Width of the third band of the optical superlattice −cos 2x + 0.6 cos 4x

An atom on the infinite line has H = −d²/dx² + V with V = −cos 2x + 0.6 cos 4x, of period π, in recoil units. Bound the width of band 3, counting the lowest as 1.

Bounds are rounded outwards (lower ones down, upper ones up). Percentages, and bounds on the width for this V, come from the printed numbers.

V is even, so by Floquet theory gap n lies between the levels aₙ and bₙ that grow out of cos nx and sin nx. Band 3 runs from max(a₂, b₂) to min(a₃, b₃), and bounding all four as below shows that these are a₂ and a₃. Subdividing the period proves V ≥ v = −0.809, against −1.6 from the amplitudes alone.

a₂ is the second level among 1, cos 2x, cos 4x, …, where
V × 1 = −cos 2x + 0.6 cos 4x
V cos 2x = −0.5 + 0.3 cos 2x − 0.5 cos 4x + 0.3 cos 6x
V cos 4x = 0.3 − 0.5 cos 2x − 0.5 cos 6x + 0.3 cos 8x
Twice the mean of f(H − E)g, for f and g up to cos 4x, is the matrix

  [−2E, −1, 0.6]
  [−1, 4.3 − E, −0.5]
  [0.6, −0.5, 16 − E]

At E = 4.387 its pivots in Gaussian elimination (exact in sign) are −8.77, 0.0270 and −0.323. As two are negative, min–max gives a₂ < 4.387. On the omitted waves H − E ≥ q² + v − E, where q ≥ 6 is the wave number. So the Schur complement is at least the matrix minus Σ uuᵀ/(q² + v − E), with u each wave's column of couplings. For the lower bound take E = 4.383:

omitted | u | denominator
cos 6x | (0, 0.3, −0.5) | 36 − 0.809 − 4.383 = 30.808
cos 8x | (0, 0, 0.3) | 64 − 0.809 − 4.383 = 58.808

The entries that change are
(2, 2): −0.083 − 0.09/30.808 ≈ −0.08592
(2, 3): −0.5 + 0.15/30.808 ≈ −0.49513
(3, 3): 11.617 − 0.25/30.808 − 0.09/58.808 ≈ 11.60735

The pivots become −8.77, 0.0282 and 0.368. As only one is negative, a₂ ≥ 4.383.

a₃ is the second level among cos x, cos 3x, cos 5x, …, where
V cos x = −0.5 cos x − 0.2 cos 3x + 0.3 cos 5x
V cos 3x = −0.2 cos x − 0.5 cos 5x + 0.3 cos 7x
V cos 5x = 0.3 cos x − 0.5 cos 3x − 0.5 cos 7x + 0.3 cos 9x
Up to cos 5x the matrix is

  [0.5 − E, −0.2, 0.3]
  [−0.2, 9 − E, −0.5]
  [0.3, −0.5, 25 − E]

At E = 8.989 its pivots are −8.49, 0.0157 and −0.343. As two are negative, a₃ < 8.989. For the lower bound take E = 8.986:

omitted | u | denominator
cos 7x | (0, 0.3, −0.5) | 49 − 0.809 − 8.986 = 39.205
cos 9x | (0, 0, 0.3) | 81 − 0.809 − 8.986 = 71.205

The entries that change are
(2, 2): 0.014 − 0.09/39.205 ≈ 0.0117044
(2, 3): −0.5 + 0.15/39.205 ≈ −0.4961740
(3, 3): 16.014 − 0.25/39.205 − 0.09/71.205 ≈ 16.0063593

The pivots become −8.49, 0.0164 and 0.592. As only one is negative, a₃ ≥ 8.986.

So 4.599 ≤ a₃ − a₂ ≤ 4.606. With other numbers of waves in each sector:

waves | a₂ | a₃ | uncertainty/width | time
2 | [4.381, 4.414] | [8.985, 9.005] | 1.2% | 2 ms
3 | [4.3838, 4.3863] | [8.9866, 8.9887] | 0.10% | 2 ms
4 | [4.3839243, 4.3839304] | [8.9866458, 8.9866483] | 0.00019% | 2 ms

The width therefore lies in [4.6027154, 4.6027240], about 92% of the free value 9 − 4. Against a₃ ≈ 8.9866459 (from a more precise calculation), the upper bound from three waves, 8.9886643, is 0.0020184 too high and the lower one, 8.9866054, is 0.0000405 too low. Using the smallest denominator throughout would leave it 0.0000416 too low. Aronszajn's projection of V − v on the same waves leaves it 0.0000161 too low.

A band's Wannier function is centred on x = 0 if its two edges have the same parity, and on π/2 otherwise (Kohn, Zak). Certified with up to 24 waves, and rounded outwards:

band | bottom | top | centre
1 | a₀ ≥ −0.12058 | a₁ ≤ 0.49191 | 0
2 | b₁ ≥ 1.41302 | b₂ ≤ 3.67729 | 0
3 | a₂ ≥ 4.38392 | a₃ ≤ 8.98665 | 0
4 | b₃ ≥ 9.06485 | b₄ ≤ 16.00549 | 0
5 | a₄ ≥ 16.01935 | a₅ ≤ 25.00714 | 0

Changing one amplitude:

amplitude of cos 4x | width of band 3
−0.6 | [4.71, 4.72]
0 | [4.91, 4.92]
0.3 | [4.75, 4.76]
0.6 | [4.60, 4.61]
1.2 | [4.31, 4.32]
1.8 | [4.05, 4.06]